Partition function of an Ising spin glass on a sawtooth ring of 8 triangles

Spins σ = ±1 on sites a to p have H = −ΣJσσ′ over 24 bonds.
J = 1: ac, ao, bc, ce, ef, fg, gh, ij, kl, lm, no, op
J = −1: ab, ap, cd, de, eg, gi, hi, ik, jk, km, mn, mo
Bound ln Z at kT = 2.

Bounds are rounded outwards (lower ones down, upper ones up), and the gaps between them come from the printed numbers.

As a trial state, keep only the tree ap, bc, ce, de, ef, eg, gi, hi, ik, jk, km, lm, mo, no, op. Correlations multiply along it, with t = tanh(1/2) = 0.4621, so the other bonds' J⟨σσ⟩ are: ab via pomkigec, −t⁹; ac via pomkige, t⁸; ao via p, −t²; cd via e, t²; fg via e, −t²; gh via i, t²; ij via k, t²; kl via m, −t²; mn via o, t². Gibbs–Bogoliubov adds (t² + t⁸ − t⁹)/T to 16 ln 2 + 15 ln cosh(1/2), so ln Z ≥ 12.999. Retuning the tree's correlations gives 13.322, with mo moving most, to −0.69.

If a random tree contains each bond with probability ρ, then H is the mean of tree models with couplings J/ρ, and convexity bounds ln Z from above. With the two trees
ab, ap, bc, cd, ce, eg, fg, gi, hi, ij, ik, km, lm, mn, mo
ac, ao, bc, cd, de, ef, fg, gh, ij, jk, kl, km, mn, no, op
equally likely, ln Z ≤ 16 ln 2 + 9 ln cosh(1) + 6 ln cosh(1/2) ≤ 15.716. Over all 34,992 spanning trees, ρ is the effective resistance: 7/12 on ac, ao, ce, eg, gi, ik, km, mo; 31/48 on ab, ap, bc, cd, de, ef, fg, gh, hi, ij, jk, kl, lm, mn, no, op. That gives 15.458.

Any n sites can hold Σρ ≤ n − 1, and within that limit the best ρ evens out |J|/ρ. The densest part is the whole graph, with Σ|J| = 24 for 15 tree bonds. So ln Z ≤ 16 ln 2 + 15 ln cosh(4/5) ≤ 15.452, whatever the signs.

Splitting Z by the relative signs of some spins merges them into one, which feels the sum of their fields. Each line bounds one branch's ln Z with its own best ρ, after any constant ΣJσσ′/T among the merged spins.
a = b: field 2c + o − p; −1/2 + 15 ln 2 + ln cosh(1) + 13 ln cosh(21/26) ≤ 14.178
a = −b: field o − p; 1/2 + 15 ln 2 + 14 ln cosh(3/4) ≤ 14.513
a = b = p: field 2c + 2o; −1 + 14 ln 2 + 2 ln cosh(1) + 11 ln cosh(9/11) ≤ 12.9038
a = b = −p: field 2c; 14 ln 2 + ln cosh(1) + 12 ln cosh(3/4) ≤ 13.2371
a = −b = p: field 2o; 14 ln 2 + ln cosh(1) + 12 ln cosh(3/4) ≤ 13.2371
a = −b = −p: field 0; 1 + 14 ln 2 + 12 ln cosh(3/4) ≤ 13.8033
a = b = p = c: field −d + e + 2o; 13 ln 2 + ln cosh(1) + 11 ln cosh(9/11) ≤ 12.777
a = b = p = −c: field d − e + 2o; −2 + 13 ln 2 + ln cosh(1) + 11 ln cosh(9/11) ≤ 10.777
a = b = −p = c: field −d + e; 1 + 13 ln 2 + 12 ln cosh(3/4) ≤ 13.111
a = b = −p = −c: field d − e; −1 + 13 ln 2 + 12 ln cosh(3/4) ≤ 11.111
a = −b = p = c: field −d + e + 2o; 13 ln 2 + ln cosh(1) + 11 ln cosh(9/11) ≤ 12.777
a = −b = p = −c: field d − e + 2o; 13 ln 2 + ln cosh(1) + 11 ln cosh(9/11) ≤ 12.777
a = −b = −p = c: field −d + e; 1 + 13 ln 2 + 12 ln cosh(3/4) ≤ 13.111
a = −b = −p = −c: field d − e; 1 + 13 ln 2 + 12 ln cosh(3/4) ≤ 13.111
The table sums Z over these branches and those of further splits, giving each its own retuned tree for the lower bound. The spins are picked greedily for the upper bound, in an untimed search. Gaps are relative to ln Z − 16 ln 2, which by enumeration is 2.843.
spins merged | ln Z ≥ | ln Z ≤ | gap | time
ab | 13.442 | 15.053 | 57% | 0.1 s
abp | 13.544 | 14.737 | 42% | 0.2 s
abpc | 13.537 | 14.794 | 44% | 0.4 s
abpcd | 13.590 | 14.716 | 40% | 0.8 s
abpcde | 13.589 | 14.733 | 40% | 1 s
abpcdef | 13.687 | 14.416 | 26% | 2 s
abpcdefg | 13.688 | 14.475 | 28% | 4 s

Of eight rings of 3 bonds, abc, aop, efg and klm are frustrated. Enumeration gives the levels −16 (×80), −12 (×1088), −8 (×5696), −4 (×15296), … and ln Z = 13.933. Bethe's choice ρ = 1 gives 13.973. At other temperatures, without branching, ln Z is bounded as follows.
T | tree ≥ | exact | reweighted ≤
8 | 11.21 | 11.28 | 11.39
4 | 11.59 | 11.83 | 12.26
1 | 19.61 | 20.62 | 25.30
1/2 | 34.89 | 36.39 | 48.72